Order of two Bloch levels at Z in a tetragonal lattice with space group P4̄b2

A particle in the infinite continuum has H = −∇² + V, with

V = 0.3 C₁ − 0.2 C₂ + 0.3 C₃
C₁ = cos z
C₂ = cos 2x sin z − cos 2y sin z
C₃ = sin 2x sin y cos z − sin x sin 2y cos z

The coordinates are the phases bᵢ·r of the cell's reciprocal basis, so ∇² = ∂x² + ∂y² + 1.5∂z², with energies in units of ħ²b₁²/2m. Reciprocal vectors G = (h, j, l) have integer entries, and |G|² = h² + j² + 1.5l².

At Bloch vector k = (0, 0, 1/2), sector A is even under (x, y, z) → (−x + π, y + π, z), and odd under (−y + π, −x + π, −z). Sector B is even under (−x + π, y + π, z) and (−y + π, −x + π, −z). Bound their lowest levels, E_A and E_B, and Δ = E_B − E_A.

Bounds are rounded outwards (lower ones down, upper ones up). Percentages, and bounds on Δ for this V, come from the printed numbers.

Term by term V ≥ −(0.3×1 + 0.2×2 + 0.3×2) = −1.3, and subdividing the cell proves V ≥ v = −0.762.

Sector A has symmetrized waves of kinetic energy 0.375, 2.375, 3.375, …, of which nine are needed.

function | kinetic energy t | mean square
f₁ = sin(z/2) | 0.375 | 1/2
f₂ = sin(3z/2) | 3.375 | 1/2
f₃ = cos 2x cos(z/2) − cos 2y cos(z/2) | 4.375 | 1/2
f₄ = sin 2x sin y sin(z/2) − sin x sin 2y sin(z/2) | 5.375 | 1/4
f₅ = cos 2x cos(3z/2) − cos 2y cos(3z/2) | 7.375 | 1/2
f₆ = sin 2x sin y sin(3z/2) − sin x sin 2y sin(3z/2) | 8.375 | 1/4
f₇ = sin(5z/2) | 9.375 | 1/2
f₈ = cos 2x cos(5z/2) − cos 2y cos(5z/2) | 13.375 | 1/2
f₉ = sin 2x sin y sin(5z/2) − sin x sin 2y sin(5z/2) | 14.375 | 1/4

C₁f₁ = −(1/2) f₁ + (1/2) f₂
C₂f₁ = (1/2) f₃ − (1/2) f₅
C₃f₁ = −(1/2) f₄ + (1/2) f₆
Vf₁ = −0.15 f₁ + 0.15 f₂ − 0.1 f₃ − 0.15 f₄ + 0.1 f₅ + 0.15 f₆
C₁f₂ = (1/2) f₁ + (1/2) f₇
C₂f₂ = (1/2) f₃ − (1/2) f₈
C₃f₂ = (1/2) f₄ + (1/2) f₉
Vf₂ = 0.15 f₁ − 0.1 f₃ + 0.15 f₄ + 0.15 f₇ + 0.1 f₈ + 0.15 f₉

So f₁ has energy θ = 0.375 − 0.15 = 0.225, and squared couplings (after normalization) w₂ = 0.15² = 0.0225, w₃ = 0.1² = 0.01, w₄ = 0.15²/2 = 0.01125, w₅ = 0.1² = 0.01 and w₆ = 0.15²/2 = 0.01125. Orthogonal to f₁ and f₂, H ≥ t + v ≥ 2.375 − 0.762 = 1.613. So E = 0.2093 is a lower bound if the Schur complement of H − E on f₁ and f₂ is nonnegative. Each other function lowers that by at most the product of its couplings over t + v − E, which leaves 1/2 × [[a, b], [b, c]], with
a = 0.0157 − 0.01/3.4037 − 0.01125/4.4037 − 0.01/6.4037 − 0.01125/7.4037 ≥ 0.00712
c = 3.1657 − 0.01/3.4037 − 0.01125/4.4037 − 0.0225/8.4037 − 0.01/12.4037 − 0.01125/13.4037 ≥ 3.15588
|b| = |0.15 − 0.01/3.4037 + 0.01125/4.4037| ≤ 0.14962
As a > 0 and ac ≥ b², E_A ≥ 0.2093. From above, f₁ + u f₂ has energy (0.225 + 0.3 u + 3.375 u²)/(1 + u²), and u = −0.048 gives E_A ≤ 0.2179.

Sector B starts at t = 0.375, 2.375, 3.375, …, of which nine are needed.

function | t | mean square
g₁ = cos(z/2) | 0.375 | 1/2
g₂ = cos(3z/2) | 3.375 | 1/2
g₃ = cos 2x sin(z/2) − cos 2y sin(z/2) | 4.375 | 1/2
g₄ = sin 2x sin y cos(z/2) − sin x sin 2y cos(z/2) | 5.375 | 1/4
g₅ = cos 2x sin(3z/2) − cos 2y sin(3z/2) | 7.375 | 1/2
g₆ = sin 2x sin y cos(3z/2) − sin x sin 2y cos(3z/2) | 8.375 | 1/4
g₇ = cos(5z/2) | 9.375 | 1/2
g₈ = cos 2x sin(5z/2) − cos 2y sin(5z/2) | 13.375 | 1/2
g₉ = sin 2x sin y cos(5z/2) − sin x sin 2y cos(5z/2) | 14.375 | 1/4

C₁g₁ = (1/2) g₁ + (1/2) g₂
C₂g₁ = (1/2) g₃ + (1/2) g₅
C₃g₁ = (1/2) g₄ + (1/2) g₆
Vg₁ = 0.15 g₁ + 0.15 g₂ − 0.1 g₃ + 0.15 g₄ − 0.1 g₅ + 0.15 g₆
C₁g₂ = (1/2) g₁ + (1/2) g₇
C₂g₂ = −(1/2) g₃ + (1/2) g₈
C₃g₂ = (1/2) g₄ + (1/2) g₉
Vg₂ = 0.15 g₁ + 0.1 g₃ + 0.15 g₄ + 0.15 g₇ − 0.1 g₈ + 0.15 g₉

Here θ = 0.375 + 0.15 = 0.525, and w₂ = 0.15² = 0.0225, w₃ = 0.1² = 0.01, w₄ = 0.15²/2 = 0.01125, w₅ = 0.1² = 0.01 and w₆ = 0.15²/2 = 0.01125. Keeping g₁ and g₂, with E = 0.5078 below 2.375 − 0.762:
a = 0.0172 − 0.01/3.1052 − 0.01125/4.1052 − 0.01/6.1052 − 0.01125/7.1052 ≥ 0.00801
c = 2.8672 − 0.01/3.1052 − 0.01125/4.1052 − 0.0225/8.1052 − 0.01/12.1052 − 0.01125/13.1052 ≥ 2.85677
|b| = |0.15 + 0.01/3.1052 − 0.01125/4.1052| ≤ 0.15048
As a > 0 and ac ≥ b², E_B ≥ 0.5078. From above, g₁ + u g₂ has energy (0.525 + 0.3 u + 3.375 u²)/(1 + u²), and u = −0.052 gives E_B ≤ 0.5172.

So far 0.2899 ≤ Δ ≤ 0.3079, which already puts A lower. Now let P project on a sector's n functions of least kinetic energy, listed above or not. Ritz's upper bound ignores the rest. Schur's lower bound keeps the couplings to them, but lowers V to −0.762 among them. Aronszajn's lowers W = V + 0.762 ≥ 0 to WP(PWP)⁻¹PW, and also bounds the second level, which Temple's inequality needs.

sector | n | Ritz (upper) | Schur | Aronszajn | Temple | (upper − best lower)/splitting | time
A | 1 | 0.225 | 0.207 | 0.207 | 0.178 | 6.0% | 5 ms
A | 3 | 0.2179 | 0.2093 | 0.2094 | 0.1964 | 2.8% | 4 ms
A | 8 | 0.2134 | 0.2100 | 0.2100 | 0.2019 | 1.1% | 5 ms
A | 18 | 0.2103563 | 0.2103465 | 0.2103465 | 0.2102880 | 0.0033% | 6 ms
A | 44 | 0.21034739 | 0.21034697 | 0.21034697 | 0.21034265 | 0.00014% | 11 ms
B | 1 | 0.525 | 0.505 | 0.505 | 0.465 | 6.7% | 5 ms
B | 3 | 0.5172 | 0.5078 | 0.5079 | 0.4958 | 3.1% | 5 ms
B | 8 | 0.5122 | 0.5091 | 0.5091 | 0.5022 | 1.0% | 5 ms
B | 18 | 0.509452 | 0.509440 | 0.509440 | 0.509377 | 0.0040% | 7 ms
B | 44 | 0.50944132 | 0.50944097 | 0.50944097 | 0.50943733 | 0.00012% | 11 ms

Hence 0.29909358 ≤ Δ ≤ 0.29909435, and A is lower. Among all the levels at this k (uncertified), E_A is band 1 and E_B is band 2.

First-order perturbation theory gives Δ = 0.3. Second order gives 0.225 − 0.0225/3 − 0.01/4 − 0.01125/5 − 0.01/7 − 0.01125/8 ≈ 0.20992 for A, which is provably too low, by about 0.14% of |Δ|. For B it gives 0.525 − 0.0225/3 − 0.01/4 − 0.01125/5 − 0.01/7 − 0.01125/8 ≈ 0.50992, which is provably too high, by about 0.16% of |Δ|.

With λV in place of V, second order predicts Δ ≈ 0.3 λ.

λ | predicted | certified Δ
−1 | −0.300 | [−0.300, −0.299]
0.25 | 0.0750 | [0.0749, 0.0750]
0.5 | 0.150 | [0.149, 0.150]
1 | 0.300 | [0.299, 0.300]
2 | 0.600 | [0.592, 0.593]
4 | 1.20 | [1.14, 1.15]